Casimir bounds for a Heisenberg magnet on an infinite decorated chain of three sites per cell

Site i has spin sᵢ and spin vector Sᵢ (ħ = 1). H is the sum of h over all shifts of the site numbers by multiples of 3. Enclose the ground-state energy per cell, e₀, for
  (a) h = 3S₁·S₂ + 2S₁·S₄ + 2S₂·S₃, with all spins 1
  (b) h = 3S₁·S₂ + 3S₁·S₄ + 2S₂·S₃, with all spins 1/2
  (c) h = 3S₁·S₂ + 3S₁·S₄ + S₂·S₃, with spin 1 on site 1; 2 on sites 2 and 3

Bounds are rounded outwards (lower ones down, upper ones up). Percentages come from the rounded numbers as printed.

(a) Giving each term its own lowest eigenvalue, e₀ ≥ −14. Larger blocks can do better, and the addition of angular momenta solves some of them. Translates of a term count as the same term.

If the spins of two groups of sites add up to p ≥ q, the scalar product of their spin vectors is at least −q(p + 1). Allowing stars (a site with some of its neighbours), write h as the sum of the left sides in
  S₄·(S₁ + S₅ + S₇) ≥ −1·4 = −4
  2S₂·(S₁ + S₃) ≥ −2·1·3 = −6
The shared terms add up: 1·2 = 2 for S₁·S₄; 1 + 2 = 3 for S₁·S₂. So e₀ ≥ −10.

For an upper bound, take the state, repeated every six sites, with
  S₂ and S₁ + S₃ (spin 2) coupled to spin 1 up, with scalar product −3 and ⟨S₁ᶻ⟩ = ⟨S₃ᶻ⟩ = 3/4, ⟨S₂ᶻ⟩ = −1/2
  S₄ + S₆ (spin 2) and S₅ coupled to spin 1 down, with scalar product −3 and ⟨S₄ᶻ⟩ = ⟨S₆ᶻ⟩ = −3/4, ⟨S₅ᶻ⟩ = 1/2
In a group of sites at its largest spin p, Sᵢ acts as sᵢ/p times the group's spin, and an inner bond gives sᵢsⱼ. The moments follow from a rule: if spins p and q are coupled to total spin S with Sᶻ = S, the first has the mean z component [S(S+1) + p(p+1) − q(q+1)]/(2S + 2). A bond between separate factors of the state gives ⟨Sᵢᶻ⟩⟨Sⱼᶻ⟩. Two cells give e₀ ≤ [3·(−3/2) + 2·(3/4)·(−3/4) + 2·(−3/2) + 3·(−3/2) + 2·(−3/4)·(3/4) + 2·(−3/2)]/2 = −69/8 = −8.625.

Hence −10 ≤ e₀ ≤ −8.625, a gap of 16% of the trial energy's depth below the spectrum's mean (at 0). A ring of 9 sites gives −8.713 (uncertified).

(b) Term by term, e₀ ≥ −6.

Allowing stars, write h as the sum of the left sides in
  (1/2)S₂·S₃ ≥ −(1/2)·(1/2)·(3/2) = −3/8
  (3/2)S₄·(S₁ + S₅ + S₇) ≥ −(3/2)·(1/2)·(5/2) = −15/8
  (3/2)S₂·(S₁ + S₃) ≥ −(3/2)·(1/2)·2 = −3/2
Here 1/2 + 3/2 = 2 for S₂·S₃; (3/2)·2 = 3 for S₁·S₄; 3/2 + 3/2 = 3 for S₁·S₂. So e₀ ≥ −15/4 = −3.75.

For an upper bound, take the state, repeated every six sites, with
  S₁ + S₃ (spin 1) and S₂ coupled to spin 1/2 down, with scalar product −1 and ⟨S₁ᶻ⟩ = ⟨S₃ᶻ⟩ = −1/3, ⟨S₂ᶻ⟩ = 1/6
  S₄ + S₆ (spin 1) and S₅ coupled to spin 1/2 up, with scalar product −1 and ⟨S₄ᶻ⟩ = ⟨S₆ᶻ⟩ = 1/3, ⟨S₅ᶻ⟩ = −1/6
Two cells give e₀ ≤ [3·(−1/2) + 3·(−1/3)·(1/3) + 2·(−1/2) + 3·(−1/2) + 3·(1/3)·(−1/3) + 2·(−1/2)]/2 = −17/6 ≤ −2.8333.

Hence −3.75 ≤ e₀ ≤ −2.8333, a gap of 32% of the trial energy's depth below the spectrum's mean (at 0). A ring of 12 sites gives −3.402.

(c) Term by term, e₀ ≥ −21.

Allowing stars, write h as the sum of the left sides in
  (1/2)S₁·S₂ ≥ −(1/2)·1·3 = −3/2
  (3/2)S₄·(S₁ + S₅ + S₇) ≥ −(3/2)·1·5 = −15/2
  S₂·(S₁ + S₃) ≥ −2·4 = −8
Here 1/2 + 3/2 + 1 = 3 for S₁·S₂; (3/2)·2 = 3 for S₁·S₄. So e₀ ≥ −17.

For an upper bound, take the state, repeated every six sites, with
  S₂ and S₁ + S₃ (spin 3) coupled to spin 1 down, with scalar product −8 and ⟨S₁ᶻ⟩ = −2/3, ⟨S₂ᶻ⟩ = 1, ⟨S₃ᶻ⟩ = −4/3
  S₄ + S₆ (spin 3) and S₅ coupled to spin 1 up, with scalar product −8 and ⟨S₄ᶻ⟩ = 2/3, ⟨S₅ᶻ⟩ = −1, ⟨S₆ᶻ⟩ = 4/3
Two cells give e₀ ≤ [3·(−8/3) + 3·(−2/3)·(2/3) − 16/3 + 3·(−8/3) + 3·(2/3)·(−2/3) − 16/3]/2 = −44/3 ≤ −14.6666.

Hence −17 ≤ e₀ ≤ −14.6666, a gap of 16% of the trial energy's depth below the spectrum's mean (at 0).